Order of two Bloch levels at X in a face-centred cubic lattice with space group F23

A particle in the infinite continuum has H = −∇² + V, with

V = −1.5 C₁ − C₂ + 0.1 C₃
C₁ = cos x cos y cos z
C₂ = sin x sin y sin z
C₃ = cos(4x + 2y) + cos(4x − 2y) + cyclic

Lengths are in units of a/2π and energies of (2πħ/a)²/2m, for a cube of side a. Reciprocal vectors G = (h, j, l) have integer entries that are all even or all odd, and |G|² = h² + j² + l².

At Bloch vector k = (1, 0, 0), sector A is even under (x, y, z) → (−x, −y, z) and (−x, y, −z). Sector B is odd under (−x, −y, z) and (−x, y, −z). Bound their lowest levels, E_A and E_B, and Δ = E_B − E_A. “+ cyclic” adds the two images, under x → y → z → x, of all the terms before it in its sum.

Bounds are rounded outwards (lower ones down, upper ones up), and each term in a sum's upper bound is rounded up. Percentages and bounds on Δ come from the printed numbers.

Term by term V ≥ −(1.5×1 + 1×1 + 0.1×6) = −3.1, and subdividing the cell proves V ≥ v = −1.61.

Sector A has symmetrized waves of kinetic energy 1, 2, 5, …, of which nine are needed.

function | kinetic energy t | mean square
f₁ = cos x | 1 | 1/2
f₂ = cos y cos z | 2 | 1/4
f₃ = cos 2x cos y cos z | 6 | 1/8
f₄ = sin 2x sin y sin z | 6 | 1/8
f₅ = cos 3x cos 2y | 13 | 1/4
f₆ = cos x cos 4z | 17 | 1/4
f₇ = cos x cos 4y cos 2z | 21 | 1/8
f₈ = cos 3x cos 4z | 25 | 1/4
f₉ = cos 5x cos 2y | 29 | 1/4

C₁f₁ = (1/2) f₂ + (1/2) f₃
C₂f₁ = (1/2) f₄
C₃f₁ = f₅ + f₆ + 2 f₇ + f₈ + f₉
Vf₁ = −0.75 f₂ − 0.75 f₃ − 0.5 f₄ + 0.1 f₅ + 0.1 f₆ + 0.2 f₇ + 0.1 f₈ + 0.1 f₉

So f₁ has energy θ = 1, and squared couplings (after normalization) w₂ = 0.75²/2 = 0.28125, w₃ = 0.75²/4 = 0.140625, w₄ = 0.5²/4 = 0.0625, w₅ = 0.1²/2 = 0.005, w₆ = 0.1²/2 = 0.005, w₇ = 0.2²/4 = 0.01, w₈ = 0.1²/2 = 0.005 and w₉ = 0.1²/2 = 0.005. Orthogonal to f₁, H ≥ t + v ≥ 2 − 1.61 = 0.39. By the Schur complement, any E below 0.39 with Σ w/(t + v − E) ≤ θ − E is a lower bound. At E = 0.06 the sum is 0.28125/0.33 + 0.203125/4.33 + 0.005/11.33 + 0.005/15.33 + 0.01/19.33 + 0.005/23.33 + 0.005/27.33 ≤ 0.853 + 0.047 + 0.001 + 0.001 + 0.001 + 0.001 + 0.001 = 0.905, and θ − E = 0.94, so E_A ≥ 0.06. Temple's inequality gives nothing from f₁, since 0.39, the bound on the sector's second level, doesn't exceed θ. V averages 0 in f₂, so f₁ + u f₂ has energy (1 − 0.75 u + u²)/(1 + 0.5 u²), and u = 0.61 gives E_A ≤ 0.78.

Sector B starts at t = 1, 2, 5, …, of which nine are needed.

function | t | mean square
g₁ = sin x | 1 | 1/2
g₂ = sin y sin z | 2 | 1/4
g₃ = cos 2x sin y sin z | 6 | 1/8
g₄ = sin 2x cos y cos z | 6 | 1/8
g₅ = sin 3x cos 2y | 13 | 1/4
g₆ = sin x cos 4z | 17 | 1/4
g₇ = sin x cos 4y cos 2z | 21 | 1/8
g₈ = sin 3x cos 4z | 25 | 1/4
g₉ = sin 5x cos 2y | 29 | 1/4

C₁g₁ = (1/2) g₄
C₂g₁ = (1/2) g₂ − (1/2) g₃
C₃g₁ = −g₅ − g₆ + 2 g₇ + g₈ + g₉
Vg₁ = −0.5 g₂ + 0.5 g₃ − 0.75 g₄ − 0.1 g₅ − 0.1 g₆ + 0.2 g₇ + 0.1 g₈ + 0.1 g₉

Here θ = 1, and w₂ = 0.5²/2 = 0.125, w₃ = 0.5²/4 = 0.0625, w₄ = 0.75²/4 = 0.140625, w₅ = 0.1²/2 = 0.005, w₆ = 0.1²/2 = 0.005, w₇ = 0.2²/4 = 0.01, w₈ = 0.1²/2 = 0.005 and w₉ = 0.1²/2 = 0.005. E must stay below 2 − 1.61 = 0.39. At E = 0.21 the sum is 0.125/0.18 + 0.203125/4.18 + 0.005/11.18 + 0.005/15.18 + 0.01/19.18 + 0.005/23.18 + 0.005/27.18 ≤ 0.695 + 0.049 + 0.001 + 0.001 + 0.001 + 0.001 + 0.001 = 0.749, and θ − E = 0.79, so E_B ≥ 0.21. Temple fails, as 0.39 ≤ θ. V averages 0 in g₂, so g₁ + u g₂ has energy (1 − 0.5 u + u²)/(1 + 0.5 u²), and u = 0.45 gives E_B ≤ 0.89.

So far −0.57 ≤ Δ ≤ 0.83, which leaves the order open. Now let P project on a sector's n functions of least kinetic energy, listed above or not. Ritz's upper bound ignores the rest. Schur's lower bound keeps the couplings to them, but lowers V to −1.61 among them. Aronszajn's lowers W = V + 1.61 ≥ 0 to WP(PWP)⁻¹PW, and also bounds the second level, which Temple's inequality needs.

sector | n | Ritz (upper) | Schur | Aronszajn | Temple | (upper − best lower)/splitting | time
A | 1 | 1.00 | 0.07 | 0.20 | −0.78 | 654% | 4 ms
A | 4 | 0.761 | 0.708 | 0.710 | 0.596 | 42% | 4 ms
A | 9 | 0.7248 | 0.7232 | 0.7232 | 0.7053 | 1.3% | 6 ms
A | 21 | 0.72425 | 0.72329 | 0.72330 | 0.70976 | 0.78% | 7 ms
A | 49 | 0.723373 | 0.723354 | 0.723354 | 0.722947 | 0.016% | 14 ms
A | 113 | 0.72335547 | 0.72335544 | 0.72335544 | 0.72335472 | 2.5×10⁻⁵% | 45 ms
B | 1 | 1.00 | 0.21 | 0.28 | −2.09 | 588% | 4 ms
B | 4 | 0.885 | 0.830 | 0.832 | 0.694 | 43% | 5 ms
B | 9 | 0.8479 | 0.8455 | 0.8455 | 0.8179 | 2.0% | 6 ms
B | 21 | 0.84670 | 0.84571 | 0.84571 | 0.82945 | 0.81% | 9 ms
B | 49 | 0.845783 | 0.845771 | 0.845771 | 0.845470 | 0.0098% | 17 ms
B | 113 | 0.84577213 | 0.84577210 | 0.84577210 | 0.84577103 | 2.5×10⁻⁵% | 48 ms

Hence 0.12241663 ≤ Δ ≤ 0.12241669, and A is lower. Among all the levels at this k (uncertified), E_A is band 1 and E_B is band 2.

First-order perturbation theory gives Δ = 0, missing the splitting. Second order gives 1 − 0.28125/1 − 0.203125/5 − 0.005/12 − 0.005/16 − 0.01/20 − 0.005/24 − 0.005/28 ≈ 0.6765 for A, which is provably too low, by about 38% of |Δ|. For B it gives 1 − 0.125/1 − 0.203125/5 − 0.005/12 − 0.005/16 − 0.01/20 − 0.005/24 − 0.005/28 ≈ 0.8328, which is provably too low, by about 11% of |Δ|.

Against E_B ≈ 0.845772, at n = 9 the Ritz value, 0.847899, is 0.002127 too high and the Schur bound, 0.845566, is 0.000206 too low. The omitted part of the state has mean kinetic energy 17 and mean potential −0.3 (uncertified), where the bound assumes −1.61. Giving every omitted function the least of their kinetic energies, 10, makes the Schur bound 0.843125, which multiplies its error by 13. Using the floor −3.1 instead makes the Schur bound 0.845279, which multiplies its error by 2.4.